Anisotropic chiral two-photon Rabi model with a Kerr term: sixth level of a sector

A doublet (σz = ±1, σ₊ = σ₋† = |↑⟩⟨↓|) couples to untruncated oscillators a and b. In units of a's quantum,
H = a†a + 0.5b†b + σz + 0.25a†²a² + 0.3(a²σ₊ + a†²σ₋) + 0.4(b†²σ₊ + b²σ₋).
Enclose the sixth-lowest eigenvalue E among the states that H connects to |0,0,↑⟩ (no quanta in a, none in b).

Bounds are rounded outwards (lower ones down, upper ones up). Gaps and percentage errors come from the printed numbers.

b²σ₋ annihilates |0,0,↑⟩, and a†²σ₋ and b†²σ₊ alternately generate |0,0,↑⟩, |2,0,↓⟩, |2,2,↑⟩, |4,2,↓⟩, |4,4,↑⟩, …. In this chain d(n) = ⟨n|H|n⟩ and β(n) = ⟨n−1|H|n⟩², counting sites from 0.
|2j,2j,↑⟩: d(2j) = 2j + 0.5(2j) + 1 + 0.25(2j)(2j−1) = j² + 2.5j + 1, β(2j) = 0.16(2j)(2j−1).
|2j+2,2j,↓⟩: d(2j+1) = (2j+2) + 0.5(2j) − 1 + 0.25(2j+2)(2j+1) = j² + 4.5j + 1.5, β(2j+1) = 0.09(2j+2)(2j+1).
Thus d = 1, 1.5, 4.5, 7, 10, 14.5, 17.5, 24, … and β = 0, 0.18, 0.32, 1.08, 1.92, 2.7, 4.8, 5.04, ….

For any weight q > 0, a link can lower the energy by at most qψ(n)² + (β/q)ψ(n−1)², by a completed square. So H ≥ diag R, with R(n) = d(n) − q(n) − β(n+1)/q(n+1) and q(0) = 0. For the tail, q(2j) = 0.5(2j) and q(2j+1) = 0.9(2j+2) give
R(2j) = j² + 2.5j + 1 − 0.5(2j) − 0.1(2j+1) = j² + 1.3j + 0.9,
R(2j+1) = j² + 4.5j + 1.5 − 0.9(2j+2) − 0.32(2j+1) = j² + 2.06j − 0.62.
Beyond site 9, R(n) ≥ R(10) = 32.4 ≥ x = 13.772, so there the pivots of H − x, eliminated inwards by p(n) = d(n) − x − β(n+1)/p(n+1), are at least q(n). From q(10) = 5, rounding down:
p(9): 21.728 − 14.4/5 → 18.848
p(8): 13.228 − 8.1/18.848 → 12.798
p(7): 10.228 − 8.96/12.798 → 9.527
p(6): 3.728 − 5.04/9.527 → 3.198
p(5): 0.728 − 4.8/3.198 → −0.773
p(4): −3.772 + 2.7/0.773 → −0.28
p(3): −6.772 + 1.92/0.28 → 0.085
p(2): −9.272 − 1.08/0.085 → −21.978
p(1): −12.272 + 0.32/21.978 → −12.258
p(0): −12.772 + 0.18/12.258 → −12.758
With five negative pivots, Sylvester's law of inertia allows at most five levels below x, so E ≥ 13.772.

Cutting the chain after site 9 can only raise each level (Ritz). At x = 13.775, rounding up:
p(9): 21.725 → 21.725
p(8): 13.225 − 8.1/21.725 → 12.853
p(7): 10.225 − 8.96/12.853 → 9.528
p(6): 3.725 − 5.04/9.528 → 3.197
p(5): 0.725 − 4.8/3.197 → −0.776
p(4): −3.775 + 2.7/0.776 → −0.295
p(3): −6.775 + 1.92/0.295 → −0.266
p(2): −9.275 + 1.08/0.266 → −5.214
p(1): −12.275 + 0.32/5.214 → −12.213
p(0): −12.775 + 0.18/12.213 → −12.76
Six are negative, so E < 13.775.

Likewise, with more digits and enough sites to converge, for levels 1 to 7:
level | uncoupled | lower | upper
1 | 1 | 0.7340 | 0.7341
2 | 1.5 | 1.6538 | 1.6539
3 | 4.5 | 4.1843 | 4.1844
4 | 7 | 6.8021 | 6.8022
5 | 10 | 9.9859 | 9.9860
6 | 14.5 | 13.7735 | 13.7736
7 | 17.5 | 18.0016 | 18.0017
Levels 1 and 2 stay at least 0.919 apart.

Levels 5 to 7 have the mean spacing D ≈ 4.01. Each row is a separate certificate, whose pivots keep more digits than the worked ones.
last site kept | lower (pivots) | upper (chain cut there) | gap/D | time
5 | 13.69 | 15.07 | 0.34 | 4 ms
6 | 13.72 | 13.91 | 0.047 | 5 ms
7 | 13.745 | 13.784 | 0.0097 | 4 ms
8 | 13.77311 | 13.77387 | 1.9e-4 | 5 ms
10 | 13.77355667 | 13.77355708 | 1.0e-7 | 5 ms
11 | 13.773556944 | 13.773556958 | 3.5e-9 | 5 ms

The uncertified eigenvector's largest weights are 58% on |6,4,↓⟩, 27% on |6,6,↑⟩ and 13% on |4,4,↑⟩, with ⟨a†a⟩ ≈ 5.76, ⟨b†b⟩ ≈ 4.57 and ⟨σz⟩ ≈ −0.198. Second-order perturbation theory about site 5 gives 14.5 + 2.7/4.5 − 4.8/3 ≈ 13.500, which is too low by 6.8% of D.